Which orbitals give the best lower bound from a few operators: one N–H σ bond and one lone pair of fluoramine with its N–H4 bond stretched to 1.45 Å

Fluoramine (FH₂N, SMILES NF), with its N–H4 bond stretched from 1.02 to 1.45 Å. We keep 4 electrons in 3 delocalized RHF/6-31G orbitals, named by their main parts, and freeze the other 14. Filled in the mean field: 1 = σ(N–H4) + sp(N), 2 = σ(N–H4) − sp(N). Empty: 3 = σ*(N–H4).

Let a_p and b_p remove an up and a down electron from orbital p, and E_pq = a_p†a_q + b_p†b_q. Then H = Σ h_pq E_pq + ½ Σ (pq|rs) (E_pq E_rs − δ_qr E_ps) is defined by these rounded integrals, with h_pq = h_qp and (pq|rs) = (qp|rs) = (rs|pq). Any others are set to zero. That can drop small repulsion integrals. With that and the rounding, this H is only a model of the active space. Energies are in millihartree.
h11 = −2420, h22 = −2072, h33 = −1653, h12 = 102, h13 = −284, h23 = −203
(11|11) = 674, (11|22) = 555, (11|33) = 543, (22|22) = 579, (22|33) = 493, (33|33) = 589
(12|12) = 106, (13|13) = 106, (23|23) = 108
(11|12) = −40, (11|13) = 114, (11|23) = 45, (22|12) = −62, (22|13) = 58, (22|23) = 81, (33|12) = 50, (33|13) = 21, (33|23) = −18
(12|13) = −32, (12|23) = −54, (13|23) = 73

E₀ is the lowest energy of this finite-basis H for N↑ = 2 up and N↓ = 2 down electrons. Write u_p = a_p†a_p and d_p = b_p†b_p for the occupations. ⟨H⟩ is linear in the moments, the expectation values of normal-ordered products, which make up the reduced density matrices (RDMs). As H is real, we can take the state to be real, so that a product and its adjoint have the same moment. We also average every state over exchanging up and down, so that ⟨d1⟩ = ⟨u1⟩ and so on. Minimizing ⟨H⟩ over all values of the moments that meet a chosen set of necessary conditions is a semidefinite program, and gives a lower bound (the variational 2-RDM method, or bootstrap).

The N-representability conditions that we impose are:
- Sum rules: ⟨(N↑ − 2)X⟩ = ⟨(N↓ − 2)X⟩ = 0, where X is 1, a_p†a_q or b_p†b_q.
- Box bounds: a product of occupations has a moment between 0 and 1, and any other moment is within ±0.5.
- ⟨A†A⟩ ≥ 0 for each single operator A that is a product of one or two creators or annihilators.
- The square O†O has ⟨O†O⟩ ≥ 0 for every real combination O of the operators in a chosen basis, so that their moment matrix ⟨A†B⟩ is positive semidefinite. It has a block for each way of changing N↑ and N↓, up to exchanging them: a†a (with b†b and 1), a†b, aa, ba, a†a†, a†b†, a and a†. Complete blocks give the P (pair), Q (hole pair) and G (particle–hole) conditions. With only two holes, Q alone would already be exact.

This H is small enough to diagonalize, so we do that first. To make a trial state, we take the main kets of the exact lowest state, and optimize and round their amplitudes. This trial state, which we don't normalize, gives an upper bound. In its kets, pq creates the singlet pair a_p†b_q† + a_q†b_p†, and pp creates a_p†b_p†.
ψ = 200|11 22⟩ − 28|11 33⟩ + 17|12 33⟩ − 16|22 33⟩ − 4|11 23⟩
Its energy is U ≈ −5759.390, and its correlation energy, counted from its first ket, is 36. The orbitals hold 1.97, 1.95 and 0.08 electrons. By the gap we mean U minus the lower bound, and by a gain or loss a rise or fall of the lower bound. We also solve with complete blocks beforehand, and use that bound and E₀ to judge our progress and decide when to stop.

We start with these operators in the basis:
Complete blocks: aa, a†a†
The bound is then −7627.

A complete block is the same condition in any orbitals, but a few operators are not, and nor are the box bounds. We add up to 12 operators in these orbitals, and then start again in localized orbitals and atom-centred orbitals that span the same space. To set that budget, we made a first run in each set of orbitals, not shown here. Each could go past 12 operators while its gap was still large, but had to stop once it had 24 or more. They added 12, 9 and 9 respectively. We took the smallest number, but at least 12. At each step we look for single operators or small groups that would rule out the current minimizer, and shortlist them, mainly by cheap estimates that use ψ. We try each candidate by solving again, and keep the one that raises the bound most per operator. Those that we show or work through are picked afterwards: the winner, and a sample that favours large gains and violations. Choices are made before rounding, and ties or very near ties are broken arbitrarily. Gains, losses and computed bounds follow from the rounded gaps, so a very small gain or loss shows as zero. Moments, matrix entries, weights and other diagnostics are each rounded from unrounded values, so they can disagree in the last digits, or show as zero when small. Numbers are computed in floating point unless they are called proved. Proved bounds are rounded outwards, and the windows between them come from the printed numbers, as do percentages. By the minimizer we mean the optimal moments, taken near their analytic centre if they aren't unique.

The dual solution is a certificate: it writes ⟨H⟩ as the bound plus nonnegative terms, such as weighted squares. A term's slack is its value in ψ, so the slacks add up to the gap and show where the bound, or ψ, falls short. In a tight certificate, an operator's square can therefore have a large weight only if the operator nearly annihilates ψ. A certificate's split into squares isn't unique, so squares that we quote in different places can come from different splits.

Step 1. The gap is 1868. We try 22 candidates, and show 9.
Slack in each block or other part of the certificate, leaving out any that rounds to zero: box bounds 1811, single operators 5, aa 52.
Terms with most slack, taking at most one from each block: 360(0.5 + ⟨d3a1†a2⟩) has 174; 292(0.5 + ⟨a1†b3†b2a3⟩) has 146; 252(0.5 − ⟨d3a2†a3⟩) has 125.
(a) The minimizer has ⟨a1†b2†b1a2⟩ = −0.5 (0.01 in ψ; coefficient 212 in ⟨H⟩, counting every term with this moment) and ⟨d1a1†a3⟩ = −0.5 (0.00 in ψ; coefficient 456 in ⟨H⟩). For A = a1†b1, B = a1†b3, C = a2†b2 and D = a2†b3,
⟨A†A⟩ = ⟨u1⟩ − ⟨u1d1⟩ = 0.01
⟨A†B⟩ = ⟨a1†a3⟩ − ⟨d1a1†a3⟩ = 0.60, ⟨B†B⟩ = ⟨u3⟩ − ⟨u1d3⟩ = 0
⟨A†C⟩ = −⟨a1†b2†b1a2⟩ = 0.5, ⟨B†C⟩ = −⟨a1†b2†b3a2⟩ = −0.5, ⟨C†C⟩ = ⟨u2⟩ − ⟨u2d2⟩ = 0.01
⟨A†D⟩ = −⟨a1†b2†b1a3⟩ = −0.5, ⟨B†D⟩ = −⟨d3a1†a2⟩ = 0.5, ⟨C†D⟩ = ⟨a2†a3⟩ − ⟨d2a2†a3⟩ = 0.61, ⟨D†D⟩ = ⟨u3⟩ − ⟨u2d3⟩ = 0
So O = A − B − C + D has ⟨O†O⟩ = −6.4, against 0.03 in ψ.
Adding a1†b1, a1†b3, a2†b2 and a2†b3 would constrain ⟨d3a1†a2⟩, ⟨d1a1†a3⟩, ⟨a1†b2†b3a2⟩, ⟨a1†b2†b1a2⟩ and 2 more, whose box-bound terms have slack 174 + 112 + 108 + 107 + 133 = 634. They gain 662.
(b) The minimizer has ⟨d3a1†a2⟩ = −0.5 (−0.02 in ψ; coefficient 200 in ⟨H⟩), ⟨u2⟩ = 0.99, ⟨u3⟩ = 0.02 and ⟨u1u2⟩ = 0.98. For O = a1†a2 + d3,
⟨O†O⟩ = [⟨u2⟩ − ⟨u1u2⟩] + ⟨u3⟩ + 2⟨d3a1†a2⟩ = 0.01 + 0.02 − 1.00 = −0.97, against 0.02 in ψ.
Adding a1†a2 and d3 would constrain ⟨d3a1†a2⟩, whose box-bound term has slack 174. They gain 172.
Gains from other candidates: a1†a2, u3, b1†b2 and b1†b3 → 435; a2†a1 and d3 → 168; u3 and b2†b1 → 168; a1†b2 and a3†b3 → 140; a1†b3 and a2†b3 → 180; b3a1, b3a2, b2a3 and b3a3 → 654; a1†b3†, a2†b3†, a3†b1† and a3†b2† → 520.
We keep a1†b1, a1†b3, a2†b2 and a2†b3. The operator a2†b3 − 1.4 a1†b3 puts an electron into the combination of orbitals φ2 − 1.4φ1 (where φ_p is orbital p), which already holds 1.00 up electrons. So its square averages to only 0.0011 in ψ, against 0.026 for a2†b3 alone. The new certificate has a2†b3 in the square of a1†b3 − 0.99 a2†b3 + 0.38 a2†b2 − 0.33 a1†b1, with weight 194, and its cross terms with a2†b3 supply 144 of the coefficient 324 of ⟨d2a2†a3⟩ in ⟨H⟩.

Step 2. The gap is 1206. We try 22 candidates, and show 9.
Terms with most slack: 292(0.5 + ⟨a1†b3†b2a3⟩) has 146; 252(0.5 − ⟨d3a2†a3⟩) has 125.
(a) The minimizer has ⟨a1†b3†b1a3⟩ = −0.5 (0.00 in ψ; coefficient 212 in ⟨H⟩), ⟨a1†b3†b2a3⟩ = −0.5 (0.00 in ψ; coefficient 292 in ⟨H⟩), ⟨u3⟩ = 0, ⟨u1u3⟩ = 0, ⟨u2u3⟩ = 0 and ⟨u3a1†a2⟩ = 0. For O = a1†a3 + 0.7 b1†b3 + 0.7 b2†b3,
⟨O†O⟩ = 1.49[⟨u3⟩ − ⟨u1u3⟩] + 0.49[⟨u3⟩ − ⟨u2u3⟩] + 1.4⟨a1†b3†b1a3⟩ + 1.4⟨a1†b3†b2a3⟩ − 0.98⟨u3a1†a2⟩ = 0.00 + 0.00 − 0.70 − 0.70 + 0.00 = −1.40, against 0.05 in ψ.
Adding a1†a3, b1†b3 and b2†b3 would constrain ⟨a1†b3†b2a3⟩ and ⟨a1†b3†b1a3⟩, whose box-bound terms have slack 146 + 106 = 252. They gain 252.
(b) The minimizer has ⟨d1a1†a2⟩ = −0.5 (−0.01 in ψ; coefficient −160 in ⟨H⟩), ⟨u1⟩ = 1, ⟨u2⟩ = 1, ⟨u1d1⟩ = 1, ⟨u1d2⟩ = 1 and ⟨a1†a2⟩ = 0. For O = a1†b1 − a1†b2,
⟨O†O⟩ = [⟨u1⟩ − ⟨u1d1⟩] + [⟨u2⟩ − ⟨u1d2⟩] − 2[⟨a1†a2⟩ − ⟨d1a1†a2⟩] = 0.00 + 0.00 − 1.00 = −1.00, against 0.03 in ψ.
Adding a1†b2 would constrain ⟨a1†b3†b2a2⟩, ⟨d2a1†a2⟩ and ⟨d1a1†a2⟩, whose box-bound terms have slack 108 + 33 + 12 = 153. It gains 278.
(c) The minimizer has ⟨u3d3⟩ = 0. For O = a1†b1 − a3†b3,
⟨O†O⟩ = [⟨u1⟩ − ⟨u1d1⟩] + [⟨u3⟩ − ⟨u3d3⟩] + 2⟨a1†b3†b1a3⟩ = 0.00 + 0.00 − 1.00 = −1.00, against 0.01 in ψ.
Adding a3†b3 would constrain ⟨d3a2†a3⟩, ⟨a2†b3†b2a3⟩, ⟨a1†b3†b1a3⟩ and ⟨d3a1†a3⟩, whose box-bound terms have slack 125 + 108 + 106 + 74 = 413. It gains 414.
Gains from other candidates: a1†a3, a2†a3 and b1†b3 → 252; a1†a3 and b2†b3 → 146; a2†a3, u3 and b2†b3 → 234; b3a2, b1a3 and b3a3 → 346; b3a2, b2a3 and b3a3 → 234; a1†b1†, a2†b2† and a3†b3† → 295.
We keep a3†b3, which flips the spin in σ*(N–H4).

In tables, O combines the new operators, and perhaps some already in the basis, so that its square has a negative average at the minimizer.

Steps 3 to 8, showing only what we keep:
step | gap | add | O | ⟨O†O⟩ | in ψ | gain
3 | 792 | a1†b2 | a1†b1 − a1†b2 | −1.0 | 0.03 | 298
4 | 494 | a3†b1 | a1†b2 − a1†b3 + 0.7 a3†b1 | −0.91 | 0.38 | 259
5 | 234.7 | a2†b1 | a1†b2 − a2†b1 | −1.0 | 0.05 | 114.9
6 | 119.8 | a3†b2 | a2†b3 − 0.4 a3†b2 | −0.22 | 0.072 | 105.6
7 | 14.24 | a1†b3†, a2†b3† | a1†b3† + a2†b3† | −0.066 | 0.0004 | 10.03
8 | 4.21 | a3†b1† | a1†b3† + a3†b1† | −0.032 | 0 | 2.01

With 12 operators added, the bound is −5761.587 and the gap is 2.197.

The sum-of-squares certificate for the conditions that we chose, rounded to rational numbers and verified in exact arithmetic, proves E₀ ≥ −5761.588. These are some of its main squares:
weight | operator | slack
1007 | a1†b3 + 0.12 a2†b2 − 0.11 a1†b1 − 0.11 a3†b1 + … | 0.43
654 | a2†b3 + 0.29 a3†b3 + 0.19 a1†b2 − 0.15 a3†b2 + … | 0.40
203 | a1†b2 + 0.61 a1†b1 − 0.57 a2†b1 − 0.48 a2†b2 + … | 0.99
To see why a1†b3 and a3†b1 go together, note that a1†b3|22 33⟩ = −a3†b1|11 22⟩. These kets have amplitudes −16 and 200 in ψ, so they cancel in a1†b3 − 0.08 a3†b1. Its square averages to 0.0069 in ψ, against 0.013 for a1†b3 alone.
Note that a2†b3|11 33⟩ = −a3†b2|11 22⟩. These kets have amplitudes −28 and 200 in ψ, so they cancel in a2†b3 − 0.14 a3†b2. Its square averages to 0.0069 in ψ, against 0.026 for a2†b3 alone.
The operator a1†b2 − 0.7 a2†b2 puts an electron into the combination of orbitals φ1 − 0.7φ2, which already holds 1.00 up electrons. So its square averages to only 0.00059 in ψ, against 0.0061 for a1†b2 alone.

With the trial state, we have proved −5761.588 ≤ E₀ ≤ −5759.390, a window of 2.198, or 6.1% of ψ's correlation energy. Our earlier diagonalization gave E₀ ≈ −5759.402, so the lower bound is off by 2.186 and the upper by 0.012.

Now take localized orbitals. In terms of the first set of orbitals χ, they are:
1 = σ(N–H4) ≈ 0.72χ1 + 0.69χ2
2 = sp(N) ≈ 0.69χ1 − 0.72χ2
3 = σ*(N–H4) ≈ χ3
The integrals are rounded afresh, so E₀ may change a little:
h11 = −2151, h22 = −2342, h33 = −1653, h12 = −178, h13 = −345, h23 = −51
(11|11) = 598, (11|22) = 484, (11|33) = 569, (22|22) = 799, (22|33) = 467, (33|33) = 589
(12|12) = 35, (13|13) = 181, (23|23) = 34
(11|12) = 34, (11|13) = 45, (11|23) = 33, (22|12) = 17, (22|13) = 166, (22|23) = −4, (33|12) = 22, (33|13) = 3, (33|23) = 27
(12|13) = 10, (12|23) = 32, (13|23) = −4

As before, we first diagonalize H, solve with complete blocks, and make a trial state:
ψ = 100|11 22⟩ − 20|22 33⟩ − 3|11 33⟩ − 3|12 33⟩ − |13 22⟩
Its energy is U ≈ −5759.682, and its correlation energy, counted from its first ket, is 37. The orbitals hold 1.92, 2.00 and 0.08 electrons.

With the same starting basis, the bound is −6917.

Step 1. The gap is 1157. We try 22 candidates, and show 10.
Terms with most slack: 470(0.5 + ⟨d2a1†a3⟩) has 232; 362(0.5 + ⟨a1†b3†b1a3⟩) has 181; 362(0.5 + ⟨a1†b1†b3a3⟩) has 112.
The off-diagonal moments that lower the minimizer's energy most, relative to ψ, are ⟨a1†a3⟩ = 0.25 (−0.01 in ψ; coefficient −1380 in ⟨H⟩), ⟨d2a1†a3⟩ = −0.5 (−0.01 in ψ; coefficient 664 in ⟨H⟩), ⟨a1†b3†b1a3⟩ = −0.5 (0.00 in ψ; coefficient 362 in ⟨H⟩) and ⟨a1†b1†b3a3⟩ = −0.5 (−0.19 in ψ; coefficient 362 in ⟨H⟩).
add | O | ⟨O†O⟩ | in ψ | gain
a1†a3, b1†b3 | a1†a3 + b1†b3 | −0.86 | 0.079 | 156
a1†b1, a3†b3 | a1†b1 − a3†b3 | −0.85 | 0.001 | 152
a1†b2†, a3†b2† | a1†b2† + a3†b2† | −1.5 | <0.01 | 313
a2†b1, a2†b3 | a2†b1 − a2†b3 | −1.5 | <0.01 | 313
b3a1, b1a3 | b3a1 + b1a3 | −0.83 | 0.004 | 144
b1a3, b3a3 | b3a3 − 0.9 b1a3 | −0.83 | 0.039 | 156
a1†b2†, a2†b2†, a3†b2† | a3†b2† + 0.9 a1†b2† − 0.9 a2†b2† | −3.2 | <0.01 | 390
a1†b3†, a2†b2† | a2†b2† + 0.9 a1†b3† | −0.84 | <0.001 | 63
a1†b3†, a3†b1† | a1†b3† + a3†b1† | −0.86 | <0.001 | 156
a2†b1†, a2†b2†, a2†b3† | a2†b3† + 0.9 a2†b1† − 0.9 a2†b2† | −3.2 | <0.01 | 390
We keep a1†b2† and a3†b2†. Since a1†b2† puts an electron into the nearly full sp(N), it nearly annihilates ψ, and its square averages to only 0.0009 there. The new certificate has a1†b2† in the square of a1†b2† + 0.45 a3†b2†, with weight 536, and its cross terms with a1†b2† supply 484 of the coefficient 664 of ⟨d2a1†a3⟩ in ⟨H⟩.

Step 2. The gap is 844. We try 22 candidates, and show 12.
(a) The minimizer has ⟨d2a2†a3⟩ = 0.5 (0.00 in ψ; coefficient −16 in ⟨H⟩), ⟨u2⟩ = 0.99, ⟨u3⟩ = 0.01, ⟨u2d2⟩ = 0.98, ⟨u2d3⟩ = 0.01 and ⟨a2†a3⟩ = −0.09. For O = a2†b2† − a3†b2†,
⟨O†O⟩ = [1 − 2⟨u2⟩ + ⟨u2d2⟩] + [1 − ⟨u2⟩ − ⟨u3⟩ + ⟨u2d3⟩] − 2[⟨d2a2†a3⟩ − ⟨a2†a3⟩] = 0.00 + 0.01 − 1.18 = −1.17, against less than 0.01 in ψ.
Adding a2†b2† would constrain ⟨d2a2†a3⟩ and ⟨d2a1†a2⟩, whose box-bound terms have slack 62 + 10 = 72. It gains 77.
(b) The minimizer has ⟨d1a1†a3⟩ = −0.46 (−0.01 in ψ; coefficient 180 in ⟨H⟩) and ⟨d1a1†a2⟩ = −0.5 (0.00 in ψ; coefficient 136 in ⟨H⟩). For A = a1†b1†, B = a1†b3†, C = a2†b1† and D = a3†b1†,
⟨A†A⟩ = 1 − 2⟨u1⟩ + ⟨u1d1⟩ = 0
⟨A†B⟩ = −⟨a1†a3⟩ + ⟨d1a1†a3⟩ = −0.50, ⟨B†B⟩ = 1 − ⟨u1⟩ − ⟨u3⟩ + ⟨u1d3⟩ = 0
⟨A†C⟩ = −⟨a1†a2⟩ + ⟨d1a1†a2⟩ = −0.50, ⟨B†C⟩ = ⟨a1†b2†b1a3⟩ = −0.5, ⟨C†C⟩ = 1 − ⟨u1⟩ − ⟨u2⟩ + ⟨u1d2⟩ = 0.00
⟨A†D⟩ = −⟨a1†a3⟩ + ⟨d1a1†a3⟩ = −0.50, ⟨B†D⟩ = ⟨a1†b3†b1a3⟩ = −0.5, ⟨C†D⟩ = −⟨a2†a3⟩ + ⟨d1a2†a3⟩ = −0.41, ⟨D†D⟩ = 1 − ⟨u1⟩ − ⟨u3⟩ + ⟨u1d3⟩ = 0
So O = A + B + C + D has ⟨O†O⟩ = −5.8, against 0.02 in ψ.
Adding a1†b1†, a1†b3†, a2†b1† and a3†b1† would constrain ⟨a1†b3†b1a3⟩, ⟨a1†b2†b3a2⟩, ⟨a1†b2†b1a2⟩, ⟨d1a1†a2⟩ and 4 more, whose box-bound terms have slack 181 + 64 + 35 + 24 + 60 = 364. They gain 463.
(c) The minimizer has ⟨a1†b3†b1a3⟩ = −0.5 (0.00 in ψ; coefficient 362 in ⟨H⟩) and ⟨u1u3⟩ = 0.01. For O = a1†a3 + b1†b3,
⟨O†O⟩ = 2[⟨u3⟩ − ⟨u1u3⟩] + 2⟨a1†b3†b1a3⟩ = 0.00 − 1.00 = −1.00, against 0.08 in ψ.
Adding a1†a3 and b1†b3 would constrain ⟨a1†b3†b1a3⟩, whose box-bound term has slack 181. They gain 180.
Gains from other candidates: a1†b1 and a3†b3 → 179; a1†b3 and a3†b1 → 136; b3a1 and b1a3 → 173; a1†b1† → 44; a1†b1† and a2†b1† → 143; a1†b1†, a2†b1† and a3†b1† → 274; a1†b1† and a2†b3† → 142; a2†b1† → 99; a2†b3† → 98.
We keep a1†b1†, a1†b3†, a2†b1† and a3†b1†.

Step 3. The gap is 381. We try 22 candidates, and show 10.
(a) The minimizer has ⟨a1†b2†b3a3⟩ = 0.5 (0.03 in ψ; coefficient −16 in ⟨H⟩) and ⟨a1†b1†b3a3⟩ = −0.5 (−0.19 in ψ; coefficient 362 in ⟨H⟩). For A = a1†b1†, B = a1†b2† and C = a3†b3†,
⟨A†A⟩ = 1 − 2⟨u1⟩ + ⟨u1d1⟩ = 0
⟨A†B⟩ = −⟨a1†a2⟩ + ⟨d1a1†a2⟩ = 0, ⟨B†B⟩ = 1 − ⟨u1⟩ − ⟨u2⟩ + ⟨u1d2⟩ = 0
⟨A†C⟩ = ⟨a1†b1†b3a3⟩ = −0.5, ⟨B†C⟩ = ⟨a1†b2†b3a3⟩ = 0.5, ⟨C†C⟩ = 1 − 2⟨u3⟩ + ⟨u3d3⟩ = 1.00
So O = A − B + 0.7C has ⟨O†O⟩ = −0.91, against 0.21 in ψ.
Adding a3†b3† would constrain ⟨a1†b1†b3a3⟩, ⟨d3a2†a3⟩ and ⟨a1†b2†b3a3⟩, whose box-bound terms have slack 112 + 62 + 8 = 182. It gains 192.
(b) The minimizer has ⟨a1†b1†b3a3⟩ = −0.5 (−0.19 in ψ; coefficient 362 in ⟨H⟩), ⟨u1d1⟩ = 1 and ⟨u3d3⟩ = 0. For O = b3a3 + 0.4 b1a1,
⟨O†O⟩ = ⟨u3d3⟩ + 0.16⟨u1d1⟩ + 0.8⟨a1†b1†b3a3⟩ = 0.00 + 0.16 − 0.40 = −0.24, against 0.041 in ψ.
Adding b1a1 and b3a3 would constrain ⟨a1†b1†b3a3⟩, whose box-bound term has slack 112. They gain 127.
(c) The minimizer has ⟨a1†b3†b2a2⟩ = −0.5 (0.00 in ψ; coefficient 128 in ⟨H⟩), ⟨u2⟩ = 1, ⟨u3⟩ = 0.00, ⟨u1u2⟩ = 1.00 and ⟨u2u3⟩ = 0. For O = a2†a3 + b1†b2,
⟨O†O⟩ = [⟨u3⟩ − ⟨u2u3⟩] + [⟨u2⟩ − ⟨u1u2⟩] + 2⟨a1†b3†b2a2⟩ = 0.00 + 0.00 − 1.00 = −1.00, against 0.04 in ψ.
Adding a2†a3 and b1†b2 would constrain ⟨a1†b3†b2a2⟩, whose box-bound term has slack 64. They gain 64.
Gains from other candidates: a3†a1 and b1†b3 → 114; a1†b3 and a3†b1 → 143; a2†b2 and a2†b3 → 62; a2†b2 and a3†b3 → 34; a2†b3 and a3†b3 → 62; b3a2, b2a3 and b3a3 → 96; a2†b2† → 161.
We keep a3†b3†, which puts a pair into σ*(N–H4). Note that a1†b1†|22 33⟩ = a3†b3†|11 22⟩. These kets have amplitudes −20 and 100 in ψ, so they cancel in a1†b1† + 0.2 a3†b3†. Its square averages to 0 in ψ, against 0.038 for a1†b1† alone. The new certificate has a3†b3† in the square of a1†b1† + 0.34 a3†b2† + 0.27 a3†b3† − 0.13 a2†b1† + …, with weight 673, and its cross terms with a3†b3† supply all of the coefficient 362 of ⟨a1†b1†b3a3⟩ in ⟨H⟩.

Step 4. The gap is 189.1. We try 22 candidates, and show 9.
(a) The minimizer has ⟨a2†b3†b2a3⟩ = −0.5 (0.00 in ψ; coefficient 68 in ⟨H⟩), ⟨u2⟩ = 0.97, ⟨u3⟩ = 0.07 and ⟨u2d3⟩ = 0.07. For O = a2†b3† + a3†b2†,
⟨O†O⟩ = 2[1 − ⟨u2⟩ − ⟨u3⟩ + ⟨u2d3⟩] + 2⟨a2†b3†b2a3⟩ = 0.06 − 1.00 = −0.94, against 0 in ψ.
Adding a2†b3† would constrain ⟨a2†b3†b2a3⟩, whose box-bound term has slack 34. It gains 35.9.
(b) The minimizer has ⟨a1†b3†b2a2⟩ = −0.5 (0.00 in ψ; coefficient 128 in ⟨H⟩). For A = a1†b3† and B = a2†b2†,
⟨A†A⟩ = 1 − ⟨u1⟩ − ⟨u3⟩ + ⟨u1d3⟩ = 0.00
⟨A†B⟩ = ⟨a1†b3†b2a2⟩ = −0.5, ⟨B†B⟩ = 1 − 2⟨u2⟩ + ⟨u2d2⟩ = 0
So O = A + B has ⟨O†O⟩ = −1.0, against less than 0.01 in ψ.
Adding a2†b2† would constrain ⟨a1†b3†b2a2⟩, ⟨a1†b1†b2a2⟩ and ⟨a2†b2†b3a3⟩, whose box-bound terms have slack 64 + 35 + 32 = 131. It gains 154.9.
Gains from other candidates: a1†a2, b2†b1 and b2†b3 → 92.9; a2†a1, a2†a3 and b1†b2 → 92.9; a2†a3 and b1†b2 → 58.8; a2†a3 and b2†b3 → 31.4; a1†b2 and a2†b3 → 62.3; a2†b1 and a3†b2 → 39.2; b3a2 and b2a3 → 28.7.
We keep a2†b2†, which puts a pair into sp(N). Note that a2†b2†|11 33⟩ = a3†b3†|11 22⟩. These kets have amplitudes −3 and 100 in ψ, so they cancel in a2†b2† + 0.03 a3†b3†. Its square averages to 0 in ψ, against 0.00086 for a2†b2† alone. The new certificate has a2†b2† in the square of a2†b2† + 0.08 a2†b1† + 0.07 a1†b2† + 0.03 a1†b3† + 0.03 a3†b3† + 0.019 a3†b1† + …, with weight 1253, and its cross terms with a2†b2† supply all of the coefficient 128 of ⟨a1†b3†b2a2⟩ in ⟨H⟩.

Step 5. The gap is 34.2. We try 5 candidates.
Off the diagonal, the energy is lowered most by ⟨a2†b3†b2a3⟩ = −0.5 (0.00 in ψ; coefficient 68 in ⟨H⟩), ⟨d2a1†a3⟩ = −0.012 (−0.008 in ψ; coefficient 664 in ⟨H⟩), ⟨a2†a3⟩ = 0.013 (0.000 in ψ; coefficient −204 in ⟨H⟩) and ⟨u2a1†a3⟩ = −0.011 (−0.008 in ψ; coefficient 536 in ⟨H⟩).
As a check, we then solve for each operator not yet in block a†b†, with these gains: a2†b3† → 34.0.
The best of these is also the best of our candidates. We keep a2†b3†, which puts a pair into sp(N) and σ*(N–H4). Since a2†b3† puts an electron into the nearly full sp(N), it nearly annihilates ψ, and its square averages to about 0 there. The new certificate has a2†b3† in the square of a2†b3† + 0.39 a2†b1† + 0.24 a1†b3† + 0.08 a3†b2† + …, with weight 418, and its cross terms with a2†b3† supply all of the coefficient 68 of ⟨a2†b3†b2a3⟩ in ⟨H⟩.

With 9 operators added, the bound is −5759.858 and the gap is 0.176. We stop here, because little is left to gain in this way.

For a proof in whole numbers, we take the conditions that we chose, and leave out operators or split blocks wherever that loses little. We then search for whole numbers near their sum-of-squares certificate for 10⟨H⟩, by lattice reduction and simulated annealing. Each Gram matrix Z below is given by its lower triangle. It is positive semidefinite, since in Gaussian elimination every pivot is positive, and so Σ Z_AB ⟨A†B⟩ ≥ 0.

a2†b2†: 12483
a1†b1†: 350 9573
a2†b1†: 983 1104 8891
a1†b2†: 937 1156 350 8875
a1†b3†: 285 400 116 16 4717
a3†b1†: 355 440 84 84 1810 4717
a2†b3†: −296 83 1643 310 1048 −60 4192
a3†b2†: −344 117 330 1617 −20 972 340 4120
a3†b3†: 340 1810 −41 −39 0 0 0 −20 369
Pivots: 12483, 9563, 8692, 8669, 4694, 4009, 3575, 3524, 0.01

Sum rules: (N↑ − 2)(183 + 4043 u1 + 1040 a1†a2 + 5360 a1†a3 + 4937 u2 + 920 a2†a3 + 3717 u3 − 3593 d1 − 3160 b1†b2 + 120 b1†b3 − 4493 d2 + 1120 b2†b3 + 5521 d3)
Subtract the averages of all these from 10⟨H⟩. For example, these coefficients of 10⟨H⟩ split as follows:
⟨a1†a2⟩: −7120 = −12400 (a†b†) + 5280 (sum rules)
⟨a1†a3⟩: −13800 = −8200 (a†b†) − 5600 (sum rules)
⟨u2a1†a3⟩: 5360 = 5360 (sum rules)
⟨d2a1†a3⟩: 6640 = 6520 (a†b†) + 120 (sum rules)
⟨a1†b1†b3a3⟩: 3620 = 3620 (a†b†)
⟨a2†b2†b3a3⟩: 680 = 680 (a†b†)
The remainder is −57571 − 28⟨u2⟩ + 18⟨u1d3⟩ + 6⟨u2u3⟩, which by the box bounds is at least −57599.
So E₀ ≥ −57599/10. The computed bound was −5759.858, so this shorter proof gives up 0.042.

With the trial state, we have proved −5759.900 ≤ E₀ ≤ −5759.682, a window of 0.218, or 0.59% of ψ's correlation energy. Our earlier diagonalization gave E₀ ≈ −5759.858, so the lower bound is off by 0.042 and the upper by 0.176.

Now take atom-centred orbitals. In terms of the first set of orbitals χ, they are:
1 = sp(N→H4) ≈ 0.55χ1 + 0.53χ2 + 0.64χ3
2 = s(H4) ≈ 0.46χ1 + 0.44χ2 − 0.77χ3
3 = sp(N) ≈ 0.69χ1 − 0.72χ2
The integrals are rounded afresh, so E₀ may change a little:
h11 = −2287, h22 = −1516, h33 = −2342, h12 = −182, h13 = −169, h23 = −74
(11|11) = 812, (11|22) = 399, (11|33) = 640, (22|22) = 715, (22|33) = 310, (33|33) = 799
(12|12) = 10, (13|13) = 66, (23|23) = 3
(11|12) = −13, (11|13) = 47, (11|23) = 5, (22|12) = 8, (22|13) = 34, (22|23) = −15, (33|12) = −22, (33|13) = 11, (33|23) = 14
(12|13) = 5, (13|23) = −6

As before, we first diagonalize H, solve with complete blocks, and make a trial state:
ψ = 100|12 33⟩ + 84|11 33⟩ + 52|22 33⟩ − 6|11 23⟩ − 5|11 22⟩ − 3|13 22⟩
Its energy is U ≈ −5760.898, and its correlation energy, counted from the determinant of its most occupied natural orbitals, is 37. The orbitals hold 1.15, 0.86 and 2.00 electrons, each rounded separately.

With the same starting basis, the bound is −6256.

Step 1. The gap is 495. We try 22 candidates, and show 12.
Slack by part: box bounds 369, single operators 95, aa 31.
Terms with most slack: 132(0.5 + ⟨a1†b3†b1a3⟩) has 66; 132(0.5 + ⟨a1†b1†b3a3⟩) has 65.
(a) The minimizer has ⟨d3a1†a3⟩ = 0.5 (0.01 in ψ; coefficient 44 in ⟨H⟩), ⟨a1†b3†b1a3⟩ = −0.5 (0.00 in ψ; coefficient 132 in ⟨H⟩), ⟨u1⟩ = 0.50, ⟨u3⟩ = 1.00, ⟨u1d3⟩ = 0.5, ⟨u3d3⟩ = 1.00 and ⟨a1†a3⟩ = 0.00. For O = a1†b3† + a3†b1† − a3†b3†,
⟨O†O⟩ = 2[1 − ⟨u1⟩ − ⟨u3⟩ + ⟨u1d3⟩] + [1 − 2⟨u3⟩ + ⟨u3d3⟩] + 2⟨a1†b3†b1a3⟩ − 4[⟨d3a1†a3⟩ − ⟨a1†a3⟩] = 0.00 + 0.00 − 1.00 − 2.00 = −3.00, against less than 0.01 in ψ.
Adding a1†b3†, a3†b1† and a3†b3† would constrain ⟨a1†b3†b1a3⟩ and ⟨d3a1†a3⟩, whose box-bound terms have slack 66 + 45 = 111. They gain 111.
(b) The minimizer has ⟨a1†b1†b3a3⟩ = −0.5 (−0.01 in ψ; coefficient 132 in ⟨H⟩). For O = a3†b1 − 0.6 a1†b3,
⟨O†O⟩ = [⟨u1⟩ − ⟨u1d3⟩] + 0.36[⟨u3⟩ − ⟨u1d3⟩] + 1.2⟨a1†b1†b3a3⟩ = 0.00 + 0.18 − 0.60 = −0.42, against 0.14 in ψ.
Adding a1†b3 and a3†b1 would constrain ⟨a1†b1†b3a3⟩, whose box-bound term has slack 65. They gain 62.
Gains from other candidates: a3†a1 and b1†b3 → 62; a3†a1 and b3†b1 → 66; a1†b1 and a2†b1 → 38; a1†b1 and a3†b3 → 62; a2†b2 and a3†b2 → 39; b1a1 and b1a2 → 38; b2a2 and b2a3 → 38; a1†b1† and a3†b3† → 66; a1†b3† and a3†b1† → 66; a1†b3†, a3†b2† and a3†b3† → 76.
We keep a1†b3†, a3†b1† and a3†b3†. The new certificate has a3†b3† in the square of a3†b3† − 0.15 a1†b3† − 0.15 a3†b1†, with weight 241.

Step 2. The gap is 384. We try 23 candidates, and show 8.
(a) The minimizer has ⟨a1†b1†b3a3⟩ = −0.5 (−0.01 in ψ; coefficient 132 in ⟨H⟩), ⟨u1⟩ = 0.50, ⟨u3⟩ = 1.00 and ⟨u1d3⟩ = 0.5. For O = a3†b1 − 0.6 a1†b3,
⟨O†O⟩ = [⟨u1⟩ − ⟨u1d3⟩] + 0.36[⟨u3⟩ − ⟨u1d3⟩] + 1.2⟨a1†b1†b3a3⟩ = 0.00 + 0.18 − 0.60 = −0.42, against 0.14 in ψ.
Adding a1†b3 and a3†b1 would constrain ⟨a1†b1†b3a3⟩, whose box-bound term has slack 65. They gain 61.
(b) The minimizer has ⟨a1†b3†b2a3⟩ = 0.5 (0.00 in ψ; coefficient −24 in ⟨H⟩), ⟨u2⟩ = 0.5 and ⟨u2d3⟩ = 0.5. For O = a2†b3† − a3†b1†,
⟨O†O⟩ = [1 − ⟨u2⟩ − ⟨u3⟩ + ⟨u2d3⟩] + [1 − ⟨u1⟩ − ⟨u3⟩ + ⟨u1d3⟩] − 2⟨a1†b3†b2a3⟩ = 0.00 + 0.00 − 1.00 = −1.00, against less than 0.01 in ψ.
Adding a2†b3† would constrain ⟨d3a2†a3⟩, ⟨a1†b3†b2a3⟩ and ⟨d3a1†a2⟩, whose box-bound terms have slack 18 + 12 + 5 = 35. It gains 31.
(c) The minimizer has ⟨d1a1†a3⟩ = −0.48 (0.02 in ψ; coefficient 188 in ⟨H⟩), ⟨u1d1⟩ = 0.00 and ⟨a1†a3⟩ = 0.02. For O = a1†b1† + a1†b3†,
⟨O†O⟩ = [1 − 2⟨u1⟩ + ⟨u1d1⟩] + [1 − ⟨u1⟩ − ⟨u3⟩ + ⟨u1d3⟩] + 2[⟨d1a1†a3⟩ − ⟨a1†a3⟩] = 0.00 + 0.00 − 1.00 = −1.00, against 0.10 in ψ.
Adding a1†b1† would constrain ⟨a1†b1†b3a3⟩, whose box-bound term has slack 65. It gains 92.
Gains from other candidates: a1†a3 and b3†b1 → 61; a3†a2 and d2 → 38; b1a1 and b2a1 → 38; a1†b1†, a2†b3† and a3†b2† → 136; a3†b2† → 31.
We keep a1†b1†, which puts a pair into sp(N→H4). The new certificate has a1†b1† in the square of a1†b1† + 0.38 a3†b3† + 0.08 a1†b3† + 0.08 a3†b1†, with weight 172, and its cross terms with a1†b1† supply all of the coefficient 132 of ⟨a1†b1†b3a3⟩ in ⟨H⟩.

Steps 3 to 5, showing only what we keep:
step | gap | add | O | ⟨O†O⟩ | in ψ | gain
3 | 291.6 | a2†b3† | a1†b1† + a2†b3† | −1.0 | 0.11 | 40.5
4 | 251.1 | a1†b2†, a2†b1†, a2†b2† | a2†b2† + 0.7 a1†b2† + 0.7 a2†b1† | −1.4 | 0.10 | 248.1
5 | 3.02 | a3†b2† | a2†b3† + a3†b2† | −1.0 | <0.01 | 3.01

With 9 operators added, the bound is −5760.909 and the gap is 0.011. We stop here, because little is left to gain in this way.

For a proof in whole numbers, we take the conditions that we chose, and leave out operators or split blocks wherever that loses little. We then search for whole numbers near their sum-of-squares certificate for 10⟨H⟩, by lattice reduction and simulated annealing. Each Gram matrix Z below is given by its lower triangle. It is positive semidefinite, since in Gaussian elimination every pivot is positive, and so Σ Z_AB ⟨A†B⟩ ≥ 0.

a3†b3†: 12518
a3†b1†: 545 8566
a1†b3†: 535 660 8550
a1†b1†: 660 943 857 7930
a2†b2†: 30 0 0 100 5420
a3†b2†: 859 2018 −50 35 581 4507
a2†b3†: 821 −70 2042 65 519 30 4469
a2†b1†: −68 776 33 2100 2367 0 744 3037
a1†b2†: −52 67 724 2140 2293 796 0 100 3023
Pivots: 12518, 8542, 8480, 7729, 5419, 3915, 3883, 1303, 1.9

Sum rules: (N↑ − 2)(216 + 6540 u1 − 640 a1†a2 + 1360 a1†a3 + 1200 u2 + 4940 u3 + 190 d1 − 9000 b1†b2 − 1720 b1†b3 + 1730 d2 − 2800 b2†b3 − 4506 d3)
Subtract the averages of all these from 10⟨H⟩. For example, these coefficients of 10⟨H⟩ split as follows:
⟨a1†a2⟩: −7280 = −25920 (a†b†) + 18640 (sum rules)
⟨a1†a3⟩: −6760 = −8840 (a†b†) + 2080 (sum rules)
⟨d1a1†a2⟩: −520 = 8480 (a†b†) − 9000 (sum rules)
⟨u3a1†a2⟩: −640 = −640 (sum rules)
⟨d3a1†a2⟩: −880 = 8120 (a†b†) − 9000 (sum rules)
The remainder is −57588 + 40⟨u1u2⟩ − 22⟨u3d3⟩, which by the box bounds is at least −57610.
So E₀ ≥ −57610/10. The computed bound was −5760.909, so this shorter proof gives up 0.091.

With the trial state, we have proved −5761.000 ≤ E₀ ≤ −5760.898, a window of 0.102, or 0.28% of ψ's correlation energy. Our earlier diagonalization gave E₀ ≈ −5760.910, so the lower bound is off by 0.090 and the upper by 0.012.

Each set of orbitals has its own trial state, and complete blocks would leave them gaps of 0.011, 0.176 and 0.011. So to compare them, we give how far each gap is above that:
operators added, at most | delocalized orbitals | localized orbitals | atom-centred orbitals
0 | 1868 | 1157 | 495
2 | 1868 | 844 | 495
5 | 792 | 844 | 251.1
7 | 234.7 | 188.9 | 251.1
10 | 14.23 | 0.000 | 0.000
12 | 2.186 | 0.000 | 0.000
The search in localized orbitals stopped at 9 operators, so its column can't improve beyond that. The search in atom-centred orbitals stopped at 9 operators, so its column can't improve beyond that.